Temple and Schur bounds for Ni₂Cr₂ as a butterfly

Sites 1, 2 are Ni²⁺ (s = 1); sites 3, 4 are Cr³⁺ (s = 3/2). H = Σ J Sᵢ·Sⱼ over 5 bonds (model values, cm⁻¹):
J = 20 on 1–3
J = 16 on 1–4, 2–3, 2–4
J = 10 on 1–2
Bound E(S), the lowest energy of total spin S, and find the ground state's spin.

Bounds are rounded outwards (lower ones down, upper ones up), and the terms of Schur's sum are rounded up. Errors and differences come from the printed numbers.

With S(…) summing spins, H is H₀ = 10 S₁·S₂ + 16 S(1,2)·S(3,4) plus V = 4 S₁·S₃. If S(1,2) and S(3,4) have spins a and b, H₀ has Kambe's levels ε = −3 a(a+1) − 8 b(b+1) + 8 S(S+1) − 20. Also 4 S₁·S₃ ≥ −4×1×(3/2 + 1) = −10.

By Weyl, a sector's nth level is at least its nth ε − 10; ρ is this bound for n = 2. Its first Kambe state has ⟨H⟩ = η ≥ E, where each bond of V adds J × projection factors × the dot product of the groups it joins. V's squared elements w to other states follow from 6j symbols, and only nonzero ones are listed. Temple gives E ≥ η − Σw/(ρ − η) if η < ρ. The Schur complement gives E ≥ L if L < ρ and Σ w/(ε − 10 − L) ≤ η − L.

S = 1, 7 multiplets: (a, b) = (2, 3) at ε = −118, (2, 2) at −70, (1, 2) at −58, (2, 1) at −38, …
  η = −118 + 4×(1/2)×(1/2)×(−8) = −126, and ρ = −80.
  To (2, 2) at −70: w = 4²×7/40 = 2.8
  To (1, 2) at −58: w = 4²×21/40 = 8.4
  Temple: E ≥ −126 − 11.2/46 ≥ −126.244.
  Schur: L = −126.205 works, as 2.8/46.205 + 8.4/58.205 ≤ 0.0606 + 0.1444 = 0.205 ≤ 0.205.

S = 0, 3 multiplets: (a, b) = (2, 2) at ε = −86, (1, 1) at −42, (0, 0) at −20.
  η = −86 + 4×(1/2)×(1/2)×(−6) = −92, and ρ = −52.
  To (1, 1) at −42: w = 4²×1 = 16
  Temple: E ≥ −92 − 16/40 ≥ −92.400.
  Schur: L = −92.397 works, as 16/40.397 ≤ 0.3961 ≤ 0.397.

S = 2, 8 multiplets: (a, b) = (2, 3) at ε = −86, (1, 3) at −74, (2, 2) at −38, (1, 2) at −26, …
  η = −86 + 4×(1/2)×(1/2)×(−6) = −92, and ρ = −84.
  To (1, 3) at −74: w = 4²×1/2 = 8
  To (2, 2) at −38: w = 4²×9/20 = 7.2
  To (1, 2) at −26: w = 4²×7/20 = 5.6
  Temple: E ≥ −92 − 20.8/8 ≥ −94.600.
  Schur: L = −93.134 works, as 8/9.134 + 7.2/45.134 + 5.6/57.134 ≤ 0.8759 + 0.1596 + 0.0981 = 1.1336 ≤ 1.134.

Diagonalization certifies −126.179504 ≤ E(1) ≤ −126.179503. Errors from that upper end, relative to η − E ≈ −126 + 126.179503 = 0.179503, with Schur and Ritz keeping the lowest Kambe states exactly:
  Weyl: ≥ −128 (1014%)
  Temple: ≥ −126.244 (36%)
  1 state: ≥ −126.205 (14%), ≤ −126 (100%)
  2 states: ≥ −126.194 (8.1%), ≤ −126.054 (70%)
  3 states: ≥ −126.17961 (0.060%), ≤ −126.17871 (0.44%)
  5 states: ≥ −126.179543 (0.022%), ≤ −126.17913 (0.21%)
  6 states: ≥ −126.179504 (<0.01%), ≤ −126.179503 (<0.01%)
Second-order perturbation theory, −126 − 2.8/48 − 8.4/60 ≈ −126.198, is too low by 10% of η − E.

For other spins Weyl gives E(3) ≥ −48 from (2, 3), E(4) ≥ 16 from (2, 3), E(5) ≥ 96 from (2, 3). So S = 1 is lowest, by between −93.134 + 126.179503 = 33.045503 and −92 + 126.179504 = 34.179504 cm⁻¹.